Eleven impenetrable particles of unequal masses

Point particles of masses 2, 2, 2, 1, 3, 3, 1, 2, 3, 3 and 2 keep that order in a hard box of length 1. H = −Σ(1/mᵢ)∂ᵢ², and ψ vanishes at every contact, so this is a billiard in an 11-simplex. Bound its ground energy E, in units of π².

Bounds are rounded outwards (lower ones down, upper ones up). Percentages come from the printed bounds.

Equal masses m are free fermions with E = 506/m, and adding mass lowers E, so 506/3 ≤ E ≤ 506.

Let s₀, …, s₁₁ be the gaps. Their product φ is positive, and its local energy Hφ/φ, whose minimum is a lower bound (Barta), is 1/(s₀s₁) + 1/(s₁s₂) + 1/(s₂s₃) + 2/(s₃s₄) + 2/(3s₄s₅) + 2/(3s₅s₆) + 2/(s₆s₇) + 1/(s₇s₈) + 2/(3s₈s₉) + 2/(3s₉s₁₀) + 1/(s₁₀s₁₁). Apply AM–GM with the weights (7, 5, 5, 8, 4, 4, 8, 5, 5, 4, 7)/62. The resulting monomial is least at s = (7, 12, 10, 13, 12, 8, 12, 13, 10, 9, 11, 7)/124, so π²E ≥ 8×62³/(7¹⁴·8²⁴·9⁹·10³⁵·11¹¹·12⁴⁸·13²⁶·14¹⁴·15⁵)^(1/62), or E ≥ 159.0.

Dropping the kinetic energy of every (k + 1)-th particle turns it into a wall that may stand anywhere. A block between walls costs e/length², and by Hölder the blocks together cost at least (Σ∛e)³. Unequal blocks are triangles and tetrahedra, certified by finite elements. Their e and all cube roots are rounded down.

k | frozen particles | blocks' masses and e | cost
1 | 1, 3, 5, 7, 9, 11 | (2) 1/2; (1) 1; (3) 1/3; (2) 1/2; (3) 1/3 | (0.793 + 1 + 0.693 + 0.793 + 0.693)³ ≥ 62.66
1 | 2, 4, 6, 8, 10 | (2) 1/2; (2) 1/2; (3) 1/3; (1) 1; (3) 1/3; (2) 1/2 | (0.793 + 0.793 + 0.693 + 1 + 0.693 + 0.793)³ ≥ 108.1
2 | 1, 4, 7, 10 | (2, 2) 5/2; (3, 3) 5/3; (2, 3) 2.062; (2) 1/2 | (1.357 + 1.185 + 1.272 + 0.793)³ ≥ 97.78
2 | 2, 5, 8, 11 | (2) 1/2; (2, 1) 3.643; (3, 1) 3.111; (3, 3) 5/3 | (0.793 + 1.538 + 1.459 + 1.185)³ ≥ 123.1
2 | 3, 6, 9 | (2, 2) 5/2; (1, 3) 3.111; (1, 2) 3.643; (3, 2) 2.062 | (1.357 + 1.459 + 1.538 + 1.272)³ ≥ 178.0
3 | 1, 5, 9 | (2, 2, 1) 9.163; (3, 1, 2) 7.924; (3, 2) 2.062 | (2.092 + 1.993 + 1.272)³ ≥ 153.7
3 | 2, 6, 10 | (2) 1/2; (2, 1, 3) 7.924; (1, 2, 3) 8.116; (2) 1/2 | (0.793 + 1.993 + 2.009 + 0.793)³ ≥ 174.4
3 | 3, 7, 11 | (2, 2) 5/2; (1, 3, 3) 7.330; (2, 3, 3) 5.427 | (1.357 + 1.942 + 1.757)³ ≥ 129.2
3 | 4, 8 | (2, 2, 2) 7; (3, 3, 1) 7.330; (3, 3, 2) 5.427 | (1.912 + 1.942 + 1.757)³ ≥ 176.6

Each particle moves in k of its k + 1 rows, so E ≥ 62.66 + 108.1 ≥ 170.7, E ≥ (97.78 + 123.1 + 178.0)/2 ≥ 199.4 and E ≥ (153.7 + 174.4 + 129.2 + 176.6)/3 ≥ 211.3. From above, try Πsᵃ, with a power a for each gap.

gap | adjacent Σ1/m | a | Σ(1/m)/(2a − 1) | mean s
s₀ | 1/2 | 5/4 | 1/3 | 3.5/48 = 0.073
s₁ | 1/2 + 1/2 = 1 | 3/2 | 1/2 | 4/48 = 0.083
s₂ | 1/2 + 1/2 = 1 | 3/2 | 1/2 | 4/48 = 0.083
s₃ | 1/2 + 1 = 3/2 | 7/4 | 3/5 | 4.5/48 = 0.094
s₄ | 1 + 1/3 = 4/3 | 7/4 | 8/15 | 4.5/48 = 0.094
s₅ | 1/3 + 1/3 = 2/3 | 5/4 | 4/9 | 3.5/48 = 0.073
s₆ | 1/3 + 1 = 4/3 | 7/4 | 8/15 | 4.5/48 = 0.094
s₇ | 1 + 1/2 = 3/2 | 7/4 | 3/5 | 4.5/48 = 0.094
s₈ | 1/2 + 1/3 = 5/6 | 3/2 | 5/12 | 4/48 = 0.083
s₉ | 1/3 + 1/3 = 2/3 | 5/4 | 4/9 | 3.5/48 = 0.073
s₁₀ | 1/3 + 1/2 = 5/6 | 3/2 | 5/12 | 4/48 = 0.083
s₁₁ | 1/2 | 5/4 | 1/3 | 3.5/48 = 0.073

With Σ(2a + 1) = 48 and the fourth column's sum, Dirichlet's integral gives π²E ≤ 47×46×(509/90)/4. A polynomial factor improves on it:

degree | terms | E ≤ | excess over 211.3 | time
0 | 1 | 309.8 | 47% | 8 ms
1 | 12 | 307.9 | 46% | 9 ms
2 | 78 | 285.1 | 35% | 20 ms
3 | 364 | 279.1 | 32% | 0.3 s

So 211.3 ≤ E ≤ 279.1, where the lower bound is that of k = 3. The last trial state has the mean gaps (0.068, 0.085, 0.086, 0.098, 0.095, 0.075, 0.094, 0.097, 0.081, 0.074, 0.080, 0.067).